Raising a lower bound one operator at a time: 9 electrons in 6 orbitals of the radical O=[SH]

The radical HOS (SMILES O=[SH]). It lies in the xy plane. Bond lengths in Å: O–S 1.47. We keep 9 electrons in 6 localized ROHF/def2-SVP orbitals of the doublet, and freeze the other 16. Filled in the mean field: 1 = σ(O–S), 2 = sp(O), 3 = p(O), 4 = πz(O–S). Half filled: 5 = πz*(O–S). Empty: 6 = σ*(O–S).

Let a_p and b_p remove an up and a down electron from orbital p, and E_pq = a_p†a_q + b_p†b_q. Then H = Σ h_pq E_pq + ½ Σ (pq|rs) (E_pq E_rs − δ_qr E_ps) is defined by these rounded integrals, with h_pq = h_qp and (pq|rs) = (qp|rs) = (rs|pq). Any others are set to zero. That can drop small repulsion integrals, apart from their mean field, which we add to h. With that and the rounding, this H is only a model of the active space. Energies are in millihartree.
h11 = −5817, h22 = −5538, h33 = −5250, h44 = −4007, h55 = −4413, h66 = −3917, h12 = −391, h13 = 6, h16 = −870, h26 = −47, h36 = 39, h45 = −1094
(11|11) = 844, (11|22) = 557, (11|33) = 652, (11|44) = 510, (11|55) = 550, (11|66) = 616, (22|22) = 869, (22|33) = 709, (22|44) = 419, (22|55) = 576, (22|66) = 467, (33|33) = 746, (33|44) = 440, (33|55) = 552, (33|66) = 511, (44|44) = 449, (44|55) = 449, (44|66) = 449, (55|55) = 532, (55|66) = 471, (66|66) = 527
(12|12) = 18, (13|13) = 67, (14|14) = 48, (15|15) = 32, (16|16) = 143, (23|23) = 110, (24|24) = 33, (25|25) = 84, (26|26) = 32, (34|34) = 14, (35|35) = 24, (36|36) = 26, (45|45) = 146, (46|46) = 27, (56|56) = 24
(11|12) = 33, (11|16) = 133, (11|26) = 49, (11|45) = 127, (22|16) = 161, (22|26) = −61, (22|36) = −13, (22|45) = 215, (33|12) = 39, (33|16) = 165, (33|36) = −12, (33|45) = 182, (44|12) = 12, (44|16) = 20, (44|26) = 27, (44|45) = 24, (55|12) = 24, (55|16) = 99, (55|26) = 10, (55|45) = 116, (66|12) = 14, (66|16) = 64, (66|26) = 33, (66|45) = 54
(12|16) = 26, (12|26) = 15, (12|45) = 21, (13|23) = 50, (13|36) = 27, (14|15) = 28, (14|24) = 17, (14|25) = 33, (14|56) = 27, (15|24) = 21, (15|25) = 30, (15|46) = 14, (15|56) = 21, (16|45) = 106, (23|36) = 20, (24|25) = 51, (24|56) = 10, (25|56) = 19, (26|45) = −15, (34|35) = 17

E₀ is the lowest energy of this finite-basis H for 9 electrons with total spin 1/2. ⟨H⟩ is linear in the moments γ_pq = ⟨E_pq⟩ and Γ(pq|rs) = ⟨E_pq E_rs⟩ − δ_qr γ_ps, the spin-free one- and two-electron reduced density matrices (RDMs). As H is real, we can take the state to be real, with γ_pq = γ_qp and Γ(pq|rs) = Γ(rs|pq) = Γ(qp|sr). Minimizing ⟨H⟩ over all values of the moments that meet a chosen set of necessary conditions is a semidefinite program, and gives a lower bound (the variational 2-RDM method, or bootstrap).

Our operators are the excitations E_pq, the triplet excitations M_pq = √6 b_p†a_q, the singlet pairs S_pq = b_q a_p + b_p a_q, the triplet pairs T_pq = √6 a_q a_p, the hole pairs S† and T†, and c_p = √2 a_p and c†. The square roots only clear fractions. Averaging a state over all directions of its spin leaves γ and Γ unchanged, so we always do so, for trial states too. Then γ and Γ determine the averages of our operators' products. Normal ordering gives
⟨E_pq†E_rs⟩ = δ_pr γ_qs + Γ(qp|rs)
⟨M_pq†M_rs⟩ = 3δ_pr γ_qs − Γ(qp|rs) − 2Γ(qs|rp)
⟨S_pq†S_rs⟩ = Γ(pr|qs) + Γ(ps|qr)
⟨T_pq†T_rs⟩ = Γ(pr|qs) − Γ(ps|qr)
For holes, add 2δ_pq w_rs + 2δ_rs w_pq − δ_ps w_rq − δ_rq w_ps to each Γ(pq|rs), where w = δ − γ.

The N-representability conditions that we impose are:
- Sum rules, two for the number of electrons and one for the total spin: Σ γ_pp = 9, Σ_r Γ(pq|rr) = 8γ_pq and Σ Γ(pq|qp) = −24.
- Box bounds: 0 ≤ γ_pp ≤ 2, 0 ≤ Γ(pp|qq) ≤ 4, and any other γ is within ±1 and Γ within ±2.
- ⟨A†A⟩ ≥ 0 for each single operator A above.
- The square O†O has ⟨O†O⟩ ≥ 0 for every real combination O of the operators in a chosen basis, so that their moment matrix ⟨A†B⟩ is positive semidefinite. It has a block for each type of operator, and the constant 1 counts as type E. Complete blocks give the P (S, T), Q (S†, T†) and G (E, M) conditions.

This H is small enough to diagonalize, so we do that first. To make a trial state, we take the main kets of the exact lowest state, and optimize and round their amplitudes. This trial state, which we don't normalize, gives an upper bound. In its kets, pq creates the singlet pair a_p†b_q† + a_q†b_p†, pp creates a_p†b_p†, and a lone p creates a_p†.
ψ = 500|11 22 33 44 5⟩ + 34|16 22 33 55 4⟩ − 31|11 22 33 55 4⟩ − 30|22 33 44 66 5⟩ − 16|11 26 33 55 4⟩ − 12|11 22 33 66 5⟩ − 9|11 22 44 66 5⟩ − 9|11 25 33 44 6⟩ − 8|11 33 44 66 5⟩ − 6|14 22 33 55 6⟩ + 6|22 33 44 56 1⟩ − 5|12 33 44 66 5⟩ − 5|16 22 33 44 5⟩ + 4|11 24 33 55 6⟩
Its energy is U ≈ −26220.299, and its correlation energy, counted from its first ket, is 27. The orbitals hold 1.98, 2.00, 2.00, 1.98, 1.02 and 0.02 electrons. By the gap we mean U minus the lower bound, and by a gain or loss a rise or fall of the lower bound. We also solve with complete blocks beforehand, and use that bound and E₀ to judge our progress and decide when to stop.

We start from 73 operators, and add 14 by a quick search that, after each solve, takes the candidate with the highest estimated gain per operator. That gives this basis:
Block E: 1, E11, E14, E15, E16, E33, E36, E41, E44, E45, E46, E51, E54, E55, E56, E61, E64, E65, E66
Block M: all but M13, M21, M23, M24, M31, M32, M34, M35, M36, M43, M52, M53, M62 and M63
Block S: S11, S14, S15, S16, S44, S45, S46, S55, S56, S66
Block S†: all but S13†, S23†, S24†, S34†, S35† and S36†
Block T: T14, T15, T16, T45, T46, T56
Block T†: T14†, T15†, T16†, T45†, T46†, T56†
Block c: all but c2 and c3
Block c†: all but c2†
The bound is then −26241.37.

At each step we look for single operators or small groups that would rule out the current minimizer, and shortlist them, mainly by cheap estimates that use ψ. We try each candidate by solving again, and keep the one that raises the bound most per operator. Those that we show or work through are picked afterwards: the winner, and a sample that favours large gains and violations. Choices are made before rounding, and ties or very near ties are broken arbitrarily. Gains, losses and computed bounds follow from the rounded gaps, so a very small gain or loss shows as zero. Moments, matrix entries, weights and other diagnostics are each rounded from unrounded values, so they can disagree in the last digits, or show as zero when small. Numbers are computed in floating point unless they are called proved. Proved bounds are rounded outwards, and the windows between them come from the printed numbers, as do percentages. By the minimizer we mean the optimal moments, taken near their analytic centre if they aren't unique.

The dual solution is a certificate: it writes ⟨H⟩ as the bound plus nonnegative terms, such as weighted squares. A term's slack is its value in ψ, so the slacks add up to the gap and show where the bound, or ψ, falls short. In a tight certificate, an operator's square can therefore have a large weight only if the operator nearly annihilates ψ. A certificate's split into squares isn't unique, so squares that we quote in different places can come from different splits.

Step 1. The gap is 21.07. We try 29 candidates, and show 10.
Slack in each block or other part of the certificate, leaving out any that rounds to zero: single operators 0.5, E 3.3, M 15.3, S† 1.7, T† 0.2, c† 0.1.
(a) The minimizer has Γ(26|45) = 0.59 (0.07 in ψ; coefficient −30 in ⟨H⟩, counting every term with this moment), γ22 = 1.96, γ66 = 0.054, Γ(22|55) = 2.10, Γ(25|46) = −0.40, Γ(25|52) = −1.05, Γ(44|66) = 0.067 and Γ(46|64) = −0.05. For O = M46 + 0.3 M52,
⟨O†O⟩ = [3γ66 − 2Γ(44|66) − Γ(46|64)] + 0.09[3γ22 − 2Γ(22|55) − Γ(25|52)] − 0.6[Γ(25|46) + 2Γ(26|45)] = 0.078 + 0.246 − 0.468 = −0.144, against 0.22 in ψ.
Adding M52 gains 4.59.
(b) The minimizer has Γ(26|45) = 0.59 (0.07 in ψ; coefficient −30 in ⟨H⟩) and Γ(25|46) = −0.40 (−0.02 in ψ; coefficient 0 in ⟨H⟩). For A = T24† and B = T56†,
⟨A†A⟩ = 6 − 3γ22 − 3γ44 + Γ(22|44) − Γ(24|42) = 0.02
⟨A†B⟩ = Γ(25|46) − Γ(26|45) = −0.99, ⟨B†B⟩ = 6 − 3γ55 − 3γ66 + Γ(55|66) − Γ(56|65) = 2.69
So O = A + 0.3B has ⟨O†O⟩ = −0.33, against 0.21 in ψ.
Adding T24† gains 8.21.
(c) The minimizer has γ44 = 1.96, Γ(26|62) = −0.05 and Γ(45|54) = −1.04. For O = E26 − 0.5 E54,
⟨O†O⟩ = [γ66 + Γ(26|62)] + 0.25[γ44 + Γ(45|54)] − Γ(26|45) = 0.00 + 0.23 − 0.59 = −0.36, against 0.18 in ψ.
Adding E26 gains 14.14.
Gains from other candidates: E52 → 5.13; M32 and M36 → 0.56; S12, S22 and S33 → 0.13; S12, S22 and S36 → 0.08; S22 and S33 → 0.04; S24† → 1.73; T26† → 4.09.
We keep E26, which moves an electron from σ*(O–S) to sp(O). Since E26 puts an electron into the nearly full sp(O), it nearly annihilates ψ, and its square averages to only 0.0061 there. The new certificate has E26 in the square of E26 + 0.92 E66 − 0.24 E54 − 3.57 + …, with weight 59, and its cross terms with E26 supply −28 of the coefficient −30 of Γ(26|45) in ⟨H⟩.

Step 2. The gap is 6.93. We try 29 candidates, and show 12.
Terms with most slack, taking at most one from each block: the square of E16 − 0.47 E66 + 0.45 E45 + 1.89 + … with weight 319 has 1.5; the square of M22 + 0.76 M12 − 0.41 M26 − 0.29 M33 + … with weight 85 has 1.3.
(a) The minimizer has Γ(12|45) = −0.11 (0.00 in ψ; coefficient 42 in ⟨H⟩), γ11 = 1.97, γ55 = 1.04, Γ(12|21) = −1.96 and Γ(45|54) = −1.01. For O = E21 + 0.9 E45,
⟨O†O⟩ = [γ11 + Γ(12|21)] + 0.81[γ55 + Γ(45|54)] + 1.8Γ(12|45) = 0.010 + 0.024 − 0.198 = −0.164, against 0.022 in ψ.
Adding E21 gains 0.77.
(b) The minimizer has Γ(12|44) = 0.06 (0.01 in ψ; coefficient 24 in ⟨H⟩) and Γ(14|42) = −0.037 (−0.006 in ψ; coefficient 34 in ⟨H⟩). For A = T24† and B = T14†,
⟨A†A⟩ = 6 − 3γ22 − 3γ44 + Γ(22|44) − Γ(24|42) = 0.01
⟨A†B⟩ = −3γ12 + Γ(12|44) − Γ(14|42) = 0.060, ⟨B†B⟩ = 6 − 3γ11 − 3γ44 + Γ(11|44) − Γ(14|41) = 0.02
So O = A − 0.9B has ⟨O†O⟩ = −0.082, against 0.025 in ψ.
Adding T24† gains 0.77.
Gains from other candidates: M13, M31 and M32 → 0.46; M21 → 1.19; M24 → 0.96; M52 → 0.19; S12, S22 and S33 → 0.19; S22 and S33 → 0.17; S24† → 1.18; S34† and S35† → 0.70; T12† → 0.07; T25† → 0.31.
We keep M21, which moves an electron from σ(O–S) to sp(O) and flips its spin. Since M21 puts an electron into the nearly full sp(O), it nearly annihilates ψ, and its square averages to only 0.011 there. The new certificate has M21 in the square of M33 − 0.97 M16 − 0.97 M21 − 0.58 M11 + …, with weight 26, and its cross terms with M21 supply 50 of the coefficient 78 of Γ(12|33) in ⟨H⟩.

Step 3. The gap is 5.74. We try 30 candidates, and show 10.
Slack by part: single operators 0.1, E 2.0, M 2.1, S 0.1, S† 1.3, T† 0.1.
(a) The minimizer has Γ(22|44) = 3.937 (3.958 in ψ) and Γ(22|45) = 0.118 (0.126 in ψ; coefficient 430 in ⟨H⟩). For A = S24† and B = S25†,
⟨A†A⟩ = 2 − γ22 − γ44 + Γ(22|44) + Γ(24|42) = 0
⟨A†B⟩ = −γ45 + Γ(22|45) + Γ(24|52) = −0.012, ⟨B†B⟩ = 2 − γ22 − γ55 + Γ(22|55) + Γ(25|52) = 0.002
So O = A + 0.9B has ⟨O†O⟩ = −0.020, against 0.0005 in ψ.
Adding S24† gains 1.01.
(b) The minimizer has Γ(13|66) = −0.016 (0.000 in ψ; coefficient 0 in ⟨H⟩) and Γ(33|66) = 0.063 (0.048 in ψ). For A = M16, B = M36 and C = M61,
⟨A†A⟩ = 3γ66 − 2Γ(11|66) − Γ(16|61) = 0.030
⟨A†B⟩ = −2Γ(13|66) − Γ(16|63) = 0.031, ⟨B†B⟩ = 3γ66 − 2Γ(33|66) − Γ(36|63) = 0.006
⟨A†C⟩ = −3Γ(16|16) = 0.39, ⟨B†C⟩ = −3Γ(16|36) = 0.00, ⟨C†C⟩ = 3γ11 − 2Γ(11|66) − Γ(16|61) = 5.86
So O = A − B − 0.1C has ⟨O†O⟩ = −0.045, against 0.013 in ψ.
Adding M36 gains 0.00. The new minimizer satisfies this square mainly by moving Γ(13|66) from −0.016 to 0.001.
Gains from other candidates: E24 → 0.58; E62 → 0.97; M24 → 0.71; M52 → 0.08; S12, S22 and S33 → 0.29; S12 and S33 → 0.16; T12† → 0.11; T24† → 0.57.
We keep S24†, which puts a singlet pair into sp(O) and πz(O–S).

Step 4. The gap is 4.73. We try 29 candidates, and show 8.
(a) The minimizer has Γ(45|54) = −1.005 (−0.999 in ψ; coefficient 146 in ⟨H⟩) and Γ(16|45) = −0.159 (−0.145 in ψ; coefficient 212 in ⟨H⟩). For A = E45, B = E61, C = E62 and D = E11,
⟨A†A⟩ = γ55 + Γ(45|54) = 0.0196
⟨A†B⟩ = Γ(16|45) = −0.1595, ⟨B†B⟩ = γ11 + Γ(16|61) = 1.98
⟨A†C⟩ = Γ(26|45) = 0.093, ⟨B†C⟩ = γ12 + Γ(16|62) = −0.01, ⟨C†C⟩ = γ22 + Γ(26|62) = 1.97
⟨A†D⟩ = Γ(11|45) = 0.129, ⟨B†D⟩ = Γ(11|16) = −0.04, ⟨C†D⟩ = Γ(11|26) = 0.04, ⟨D†D⟩ = γ11 + Γ(11|11) = 3.94
So O = A + 0.08B − 0.05C − 0.03D has ⟨O†O⟩ = −0.0014, against 0.0018 in ψ.
Adding E62 gains 1.04.
(b) The minimizer has Γ(11|13) = −0.014 (0.000 in ψ; coefficient 0 in ⟨H⟩). For A = M31, B = M11 and C = M66,
⟨A†A⟩ = 3γ11 − 2Γ(11|33) − Γ(13|31) = 0.014
⟨A†B⟩ = −3Γ(11|13) = 0.041, ⟨B†B⟩ = 3γ11 − 3Γ(11|11) = 0.043
⟨A†C⟩ = −Γ(13|66) − 2Γ(16|63) = 0.013, ⟨B†C⟩ = −Γ(11|66) − 2Γ(16|61) = −0.038, ⟨C†C⟩ = 3γ66 − 3Γ(66|66) = 0.06
So O = A − 0.9B − 0.6C has ⟨O†O⟩ = −0.060, against 0.011 in ψ.
Adding M31 gains 0.00. The new minimizer satisfies this square mainly by moving Γ(11|13) from −0.014 to 0.
Gains from other candidates: E25 → 0.10; E52 → 0.30; M36 → 0.00; S12 and S22 → 0.12; S12, S22 and S33 → 0.27; T26† → 0.33.
We keep E62, which moves an electron from sp(O) to σ*(O–S).

In tables, O combines the new operators, and perhaps some already in the basis, so that its square has a negative average at the minimizer.

Step 5. The gap is 3.69. We try 27 candidates, and show 9.
Slack by part: single operators 0.07, E 1.21, M 1.22, S 0.09, S† 0.92, T† 0.12, c† 0.06.
Terms with most slack: the square of E16 + 0.55 E45 − 0.32 E66 + 1.05 + … with weight 332 has 0.6; the square of M21 − 0.96 M26 + 0.86 M22 + 0.64 M12 + … with weight 31 has 0.5; the square of S33† + 0.75 S22† + 0.62 S11† + 0.59 S12† + … with weight 81 has 0.43.
The off-diagonal moments that lower the minimizer's energy most, relative to ψ, are γ45 = 0.0651 (0.0635 in ψ; coefficient −2188 in ⟨H⟩), Γ(16|45) = −0.158 (−0.145 in ψ; coefficient 212 in ⟨H⟩), γ12 = 0.0101 (0.0068 in ψ; coefficient −782 in ⟨H⟩) and γ36 = −0.024 (0.000 in ψ; coefficient 78 in ⟨H⟩).
add | O | ⟨O†O⟩ | in ψ | gain
E24 | E24 + 0.6 E14 | −0.010 | 0.0025 | 0.25
E63 | E36 + 0.04 E63 + 0.03 E55 | −0.0016 | 0.0019 | 0.14
M24 | M24 + 0.6 M14 + 0.3 M15 | −0.014 | 0.0094 | 0.45
M31 | M31 − 0.9 M11 − 0.6 M66 | −0.063 | 0.011 | 0.00
M36 | M36 − 0.7 M22 − 0.5 M11 | −0.085 | 0.015 | 0.00
S33 | S66 + 0.3 S55 + 0.06 S11 − 0.05 S45 + 0.04 S33 + 0.04 S44 | −0.0048 | 0.010 | 0.06
S23† | S23† + 0.8 S26† | −0.027 | 0.0034 | 0.00
T12† | T12† + 0.9 T45† | −0.015 | 0.0014 | 0.13
T26† | T16† + 0.6 T26† | −0.0067 | 0.0017 | 0.32
We keep M24, which moves an electron from πz(O–S) to sp(O) and flips its spin.

Step 6. The gap is 3.24. We try 28 candidates, and show 12.
(a) The minimizer has Γ(22|36) = −0.032 (0.000 in ψ; coefficient −26 in ⟨H⟩), γ22 = 1.994, γ66 = 0.030, Γ(22|22) = 1.990, Γ(23|62) = 0, Γ(33|66) = 0.056 and Γ(36|63) = −0.029. For O = M36 − 0.9 M22,
⟨O†O⟩ = [3γ66 − 2Γ(33|66) − Γ(36|63)] + 0.81[3γ22 − 3Γ(22|22)] + 1.8[Γ(22|36) + 2Γ(23|62)] = 0.007 + 0.010 − 0.058 = −0.041, against 0.010 in ψ.
Adding M36 gains 0.00. The new minimizer satisfies this square mainly by moving Γ(23|62) from 0 to 0.017.
(b) The minimizer has Γ(14|42) = −0.012 (−0.006 in ψ; coefficient 34 in ⟨H⟩) and Γ(12|44) = 0.014 (0.008 in ψ; coefficient 24 in ⟨H⟩). For A = T14†, B = T24† and C = T56†,
⟨A†A⟩ = 6 − 3γ11 − 3γ44 + Γ(11|44) − Γ(14|41) = 0.014
⟨A†B⟩ = −3γ12 + Γ(12|44) − Γ(14|42) = 0.001, ⟨B†B⟩ = 6 − 3γ22 − 3γ44 + Γ(22|44) − Γ(24|42) = 0.004
⟨A†C⟩ = Γ(15|46) − Γ(16|45) = 0.20, ⟨B†C⟩ = Γ(25|46) − Γ(26|45) = −0.10, ⟨C†C⟩ = 6 − 3γ55 − 3γ66 + Γ(55|66) − Γ(56|65) = 2.91
So O = A − B − 0.1C has ⟨O†O⟩ = −0.015, against less than 0.0001 in ψ.
Adding T24† gains 0.13.
(c) The minimizer has Γ(22|66) = 0.053 (0.044 in ψ). For A = M26, B = M55 and C = M62,
⟨A†A⟩ = 3γ66 − 2Γ(22|66) − Γ(26|62) = 0.0039
⟨A†B⟩ = −2Γ(25|56) − Γ(26|55) = 0.078, ⟨B†B⟩ = 3γ55 − 3Γ(55|55) = 2.93
⟨A†C⟩ = −3Γ(26|26) = 0.174, ⟨B†C⟩ = −2Γ(25|56) − Γ(26|55) = 0.08, ⟨C†C⟩ = 3γ22 − 2Γ(22|66) − Γ(26|62) = 5.90
So O = A − 0.03B − 0.03C has ⟨O†O⟩ = −0.0031, against 0.0025 in ψ.
Adding M62 gains 0.21.
Gains from other candidates: E25 → 0.05; E63 → 0.16; M31 → 0.00; S22 → 0.03; S22 and S33 → 0.10; S23† → 0.00; T13† → 0.00; T23† and T26† → 0.07; T26† → 0.07.
We keep M62, which moves an electron from sp(O) to σ*(O–S) and flips its spin. To see why M26 and M62 go together, note that M26|11 33 44 66 5⟩ = −M62|11 22 33 44 5⟩. These kets have amplitudes −8 and 500 in ψ, so they cancel in M26 − 0.016 M62. Its square averages to 0.0017 in ψ, against 0.0032 for M26 alone.

Step 7. The gap is 3.03. We try 27 candidates, and show 9.
add | O | ⟨O†O⟩ | in ψ | gain
E23 | E23 + 0.9 E26 | −0.017 | 0.0089 | 0.00
E42 | E46 + 0.6 E56 − 0.3 E42 + 0.2 E41 + 0.03 E64 | −0.0015 | 0.0022 | 0.07
E63 | E36 + 0.04 E63 | −0.0019 | 0.0010 | 0.20
M31 | M31 − 0.9 M11 − 0.6 M66 | −0.057 | 0.011 | 0.00
M36 | M36 − 0.9 M22 | −0.041 | 0.010 | 0.00
S33 | S66 + 0.3 S55 − 0.07 S45 + 0.06 S11 + 0.04 S33 + 0.04 S44 | −0.0047 | 0.011 | 0.05
S13† | S13† + 0.5 S16† | −0.010 | 0.0056 | 0.00
T12† | T12† + T16† | −0.0026 | 0.00084 | 0.02
T24† | T14† − 0.9 T24† − 0.1 T56† | −0.017 | <0.0001 | 0.14
We keep E63, which moves an electron from p(O) to σ*(O–S). Note that E36|11 22 44 66 5⟩ = E63|11 22 33 44 5⟩. These kets have amplitudes −9 and 500 in ψ, so they cancel in E36 + 0.018 E63. Its square averages to 0.0000073 in ψ, against 0.00063 for E36 alone. The new certificate has E63 in the square of E36 + 0.14 E66 + 0.03 E63 − 0.66 + …, with weight 100, and its cross terms with E63 supply 5.8 of the coefficient 26 of Γ(36|36) in ⟨H⟩.

Step 8. The gap is 2.833. We try 29 candidates, and show 12.
(a) The minimizer has Γ(23|66) = 0.09 (0.00 in ψ; coefficient 0 in ⟨H⟩). For A = M26 and B = M36,
⟨A†A⟩ = 3γ66 − 2Γ(22|66) − Γ(26|62) = 0.01
⟨A†B⟩ = −2Γ(23|66) − Γ(26|63) = −0.18, ⟨B†B⟩ = 3γ66 − 2Γ(33|66) − Γ(36|63) = 0.00
So O = A + B has ⟨O†O⟩ = −0.35, against 0.005 in ψ.
Adding M36 gains 0.000. The new minimizer satisfies this square mainly by moving Γ(23|66) from 0.088 to 0.000.
(b) The minimizer has Γ(46|64) = −0.025 (−0.020 in ψ; coefficient 27 in ⟨H⟩). For A = E46, B = E51, C = E52 and D = E64,
⟨A†A⟩ = γ66 + Γ(46|64) = 0.00440
⟨A†B⟩ = Γ(15|46) = 0.0456, ⟨B†B⟩ = γ11 + Γ(15|51) = 0.97
⟨A†C⟩ = Γ(25|46) = −0.0266, ⟨B†C⟩ = γ12 + Γ(15|52) = 0.00, ⟨C†C⟩ = γ22 + Γ(25|52) = 0.98
⟨A†D⟩ = Γ(46|46) = −0.0639, ⟨B†D⟩ = Γ(15|64) = 0.00, ⟨C†D⟩ = Γ(25|64) = 0.00, ⟨D†D⟩ = γ44 + Γ(46|64) = 1.95
So O = A − 0.05B + 0.03C + 0.03D has ⟨O†O⟩ = −0.00053, against 0.00016 in ψ.
Adding E52 gains 0.125.
Gains from other candidates: E21 → 0.101; E25 → 0.112; M23 → 0.000; M32 → 0.000; M35 → 0.000; S22 → 0.017; S33 → 0.025; S23† → 0.000; T24† → 0.115; T26† → 0.035.
We keep E52, which moves an electron from sp(O) to πz*(O–S). The new certificate has E52 in the square of E56 + 0.8 E46 + 0.6 E41 + 0.03 E52 + …, with weight 79.

Step 9. The gap is 2.708. We try 29 candidates, and show 8.
Terms with most slack: the square of E16 + 0.5 E45 − 0.34 E66 + 1.31 + … with weight 365 has 0.5; the square of M24 + 0.82 M46 + 0.77 M25 + 0.68 M56 + … with weight 30 has 0.29; the square of S33† + 0.8 S22† + 0.77 S11† + 0.74 S12† + … with weight 50 has 0.29.
add | O | ⟨O†O⟩ | in ψ | gain
E21 | E21 + 0.7 E33 − 0.6 E55 − 0.4 E44 | −0.011 | 0.0037 | 0.094
E25 | E25 + 0.7 E15 + 0.05 E65 | −0.0040 | 0.0018 | 0.116
M23 | M23 + M33 | −0.59 | 0.012 | 0.000
M32 | M22 + M32 | −0.58 | 0.012 | 0.000
M35 | M25 + M35 | −0.38 | 0.010 | 0.000
S33 | S66 + 0.4 S55 − 0.07 S45 + 0.06 S11 + 0.03 S33 + 0.03 S44 | −0.0030 | 0.011 | 0.023
S23† | S22† − S23† | −0.10 | 0.001 | 0.000
T24† | T14† − 0.9 T24† − 0.1 T56† | −0.017 | <0.0001 | 0.099
We keep E25, which moves an electron from πz*(O–S) to sp(O).

Step 10. The gap is 2.592. We try 28 candidates, and show 6.
add | O | ⟨O†O⟩ | in ψ | gain
E24 | E24 + 0.5 E14 | −0.0022 | 0.0019 | 0.178
M32 | M22 + M32 | −0.69 | 0.012 | 0.000
M35 | M25 + M35 | −0.45 | 0.010 | 0.000
S33 | S66 + 0.4 S55 − 0.07 S45 + 0.06 S11 + 0.03 S33 + 0.03 S44 | −0.0031 | 0.011 | 0.024
T12† | T12† + T16† | −0.0045 | 0.00084 | 0.045
T24† | T24† − 0.7 T15† − 0.5 T46† | −0.0076 | 0.0011 | 0.067
We keep E24, which moves an electron from πz(O–S) to sp(O).

Step 11. The gap is 2.414. We try 29 candidates, and show 8.
add | O | ⟨O†O⟩ | in ψ | gain
E21 | E21 − 0.9 E45 + 0.34 E11 − 0.3 E33 − 0.06 E61 | −0.0045 | 0.0050 | 0.180
M23 | M23 + M33 | −0.68 | 0.012 | 0.000
M32 | M22 + M32 | −0.68 | 0.012 | 0.000
M34 | M24 + M34 | −0.45 | 0.009 | 0.000
S22 | S66 + 0.4 S55 + 0.06 S11 − 0.06 S45 + 0.03 S44 + 0.02 S22 | −0.0018 | 0.011 | 0.014
T25† | T14† − 0.9 T25† − 0.06 T56† | −0.017 | 0.0009 | 0.108
T26† | T16† + 0.7 T26† | −0.0041 | 0.0019 | 0.090
c2† | c2† + c3† | −0.17 | 0.005 | 0.000
We keep E21, which moves an electron from σ(O–S) to sp(O). The new certificate has E21 in the square of E16 + 0.58 E45 − 0.15 E21 − 0.12 E26 + 1.11 + …, with weight 310, and its cross terms with E21 supply 11 of the coefficient 30 of Γ(12|26) in ⟨H⟩.

Step 12. The gap is 2.234. We try 30 candidates, and show 13.
Slack by part: single operators 0.03, E 0.95, M 0.50, S 0.07, S† 0.49, T† 0.14, c† 0.05.
(a) The minimizer has γ66 = 0.029 (0.025 in ψ) and γ12 = 0.0086 (0.0068 in ψ; coefficient −782 in ⟨H⟩). For A = T16† and B = T26†,
⟨A†A⟩ = 6 − 3γ11 − 3γ66 + Γ(11|66) − Γ(16|61) = 0
⟨A†B⟩ = −3γ12 + Γ(12|66) − Γ(16|62) = −0.0031, ⟨B†B⟩ = 6 − 3γ22 − 3γ66 + Γ(22|66) − Γ(26|62) = 0.003
So O = A + 0.6B has ⟨O†O⟩ = −0.0026, against 0.0017 in ψ.
Adding T26† gains 0.077.
(b) The minimizer has Γ(23|33) = −0.07 (0.00 in ψ; coefficient 0 in ⟨H⟩), γ33 = 2.00, Γ(22|33) = 3.98, Γ(23|32) = −1.99 and Γ(33|33) = 2.00. For O = M23 − M33,
⟨O†O⟩ = [3γ33 − 2Γ(22|33) − Γ(23|32)] + [3γ33 − 3Γ(33|33)] + 6Γ(23|33) = 0.03 + 0.00 − 0.42 = −0.39, against 0.012 in ψ.
Adding M23 gains 0.000. The new minimizer satisfies this square mainly by moving Γ(23|33) from −0.074 to 0.
Gains from other candidates: E42 → 0.052; M31 → 0.000; M32 → 0.000; M52 → 0.015; S12 and S22 → 0.019; S22 → 0.012; S26 and S36 → 0.000; S33 → 0.022; T23† → 0.000; T25† → 0.012; c2† → 0.000.
We keep T26†, which puts a triplet pair into sp(O) and σ*(O–S). The new certificate has T26† in the square of T16† + 0.15 T26† + 0.07 T45†, with weight 182, and its cross terms with T26† supply −168 of the coefficient −782 of γ12 in ⟨H⟩.

Step 13. The gap is 2.157. We try 30 candidates.
As a check, we then solve for each operator not yet in block E, with these gains: E12 → 0.009; E13 → 0.000; E22 → 0.000; E23 → 0.001; E31 → 0.007; E32 → 0.001; E34 → 0.000; E35 → 0.000; E42 → 0.040; E43 → 0.000; E53 → 0.000.
And for each not yet in block M: M13 → 0.000; M23 → 0.000; M31 → 0.000; M32 → 0.000; M34 → 0.000; M35 → 0.000; M36 → 0.000; M43 → 0.000; M52 → 0.024; M53 → 0.000; M63 → 0.000.
And for each not yet in block S: S12 → 0.006; S13 → 0.000; S22 → 0.011; S23 → 0.000; S24 → 0.000; S25 → 0.000; S26 → 0.001; S33 → 0.021; S34 → 0.000; S35 → 0.000; S36 → 0.000.
And for each not yet in block T†: T12† → 0.017; T13† → 0.000; T23† → 0.000; T24† → 0.028; T25† → 0.018; T34† → 0.000; T35† → 0.000; T36† → 0.000.
The best of these is also the best of our candidates. We keep E42, which moves an electron from sp(O) to πz(O–S).

Step 14. The gap is 2.117. We try 30 candidates, and show 9.
(a) The minimizer has Γ(14|42) = −0.0091 (−0.0058 in ψ; coefficient 34 in ⟨H⟩). For A = T24†, B = T14† and C = T56†,
⟨A†A⟩ = 6 − 3γ22 − 3γ44 + Γ(22|44) − Γ(24|42) = 0.0028
⟨A†B⟩ = −3γ12 + Γ(12|44) − Γ(14|42) = −0.0027, ⟨B†B⟩ = 6 − 3γ11 − 3γ44 + Γ(11|44) − Γ(14|41) = 0.013
⟨A†C⟩ = Γ(25|46) − Γ(26|45) = −0.099, ⟨B†C⟩ = Γ(15|46) − Γ(16|45) = 0.191, ⟨C†C⟩ = 6 − 3γ55 − 3γ66 + Γ(55|66) − Γ(56|65) = 2.92
So O = A − 0.9B + 0.1C has ⟨O†O⟩ = −0.0068, against 0.00015 in ψ.
Adding T24† gains 0.048.
(b) The minimizer has Γ(22|23) = 0.24 (0.00 in ψ; coefficient 0 in ⟨H⟩), γ22 = 2.00, Γ(22|22) = 1.99, Γ(22|33) = 3.98 and Γ(23|32) = −1.99. For O = M22 + M32,
⟨O†O⟩ = [3γ22 − 3Γ(22|22)] + [3γ22 − 2Γ(22|33) − Γ(23|32)] − 6Γ(22|23) = 0.03 + 0.03 − 1.44 = −1.38, against 0.01 in ψ.
Adding M32 gains 0.000. The new minimizer satisfies this square mainly by moving Γ(22|23) from 0.24 to 0.
Gains from other candidates: M23 → 0.000; M34 → 0.000; M52 → 0.030; S12 and S22 → 0.018; S22 → 0.012; S33 → 0.022; c2† → 0.000.
We keep T24†, which puts a triplet pair into sp(O) and πz(O–S). The new certificate has T24† in the square of T14† + 0.4 T15† − 0.39 T24† + 0.25 T46† + …, with weight 20, and its cross terms with T24† supply 16 of the coefficient 34 of Γ(14|42) in ⟨H⟩.

With 14 operators added, the bound is −26222.368 and the gap is 2.069. We stop here, because little is left to gain in this way.

Gains from completing one block: E → 0.068; M → 0.087; S → 0.044; S† → 0.151; T → 0.000; T† → 0.074.
Completing every block, which gives all of P, Q and G, would leave a gap of 1.657. Adding the T1 and T2 conditions as well, ⟨O†O + OO†⟩ ≥ 0 for every cubic O, would leave 0.274.

To see which of the first 13 choices still matter, we take each out of the final basis in turn:
operators | gain when added | loss if removed now
E26 | 14.14 | 1.13
M21 | 1.19 | 0.638
S24† | 1.01 | 0.322
E62 | 1.04 | 1.02
M24 | 0.45 | 0.053
M62 | 0.21 | 0.150
E63 | 0.20 | 0.206
E52 | 0.125 | 0.049
E25 | 0.116 | 0.227
E24 | 0.178 | 0.236
E21 | 0.180 | 0.194
T26† | 0.077 | 0.052
E42 | 0.040 | 0.060

A cheaper search takes the candidate with the highest score per operator at each step, without trying the others. Let −v be the lowest eigenvalue that the candidate's block would have at the minimizer, and s the average in ψ of that eigenvector's square. To offset the factors √6, we divide the violations in blocks M, T and T† by 3 before comparing them. From the same start, each score picks up to 13 operators, and stops sooner if it finds no candidate that fits. These are its picks, and the gap after each:
By the violation v: E26 → 6.93; E21 → 6.16; M31 → 6.16; S13† → 6.11; E31 → 6.05; S23† → 5.32; S34† → 5.32; S35† → 5.10; S24† → 4.51; E24 → 4.18; E62 → 3.27; T23† → 3.27; S36† → 3.21.
By the relative violation v/(v + s): T12† → 20.32; T23† → 20.32; T36† → 19.71; T13† → 19.29; T25† → 16.84; T26† → 12.81; T34† → 12.81; S34† → 12.81; M36 → 12.59; T35† → 12.04; S35† → 11.46; S36† → 11.45; S13† → 11.30.
By their product v²/(v + s): E26 → 6.93; E21 → 6.16; M31 → 6.16; S13† → 6.11; E31 → 6.05; S23† → 5.32; S34† → 5.32; S35† → 5.10; S24† → 4.51; T12† → 4.28; T24† → 4.06; S36† → 4.02; E62 → 3.20.
The search above left 2.117 after 13 operators.

The sum-of-squares certificate for the conditions that we chose, rounded to rational numbers and verified in exact arithmetic, proves E₀ ≥ −26222.369. These are some of its main squares:
weight | operator | slack
425 | E16 + 0.42 E45 − 0.22 E44 + 0.84 + … | 0.40
214 | S26† + 0.58 S16† + 0.39 S45† + 0.22 S11† + … | 0.02
154 | M26 + 0.58 M16 + 0.15 M22 − 0.07 M33 + … | 0.08
116 | S14† + 0.51 S25† + 0.31 S15† + 0.14 S56† + … | 0.08
113 | E56 − 0.73 E24 + 0.6 E41 − 0.33 E14 + … | 0.26
109 | S11† + 0.18 S44† − 0.12 S45† + 0.07 S66† + … | 0.02
The operator S26† + 0.4 S16† puts an electron into the combination of orbitals φ2 + 0.4φ1 (where φ_p is orbital p), which already holds 2.00 electrons. So its square averages to only 0.00019 in ψ, against 0.0054 for S26† alone.

With the trial state, we have proved −26222.369 ≤ E₀ ≤ −26220.299, a window of 2.070, or 7.7% of ψ's correlation energy. Our earlier diagonalization gave E₀ ≈ −26220.487, so the lower bound is off by 1.882 and the upper by 0.188.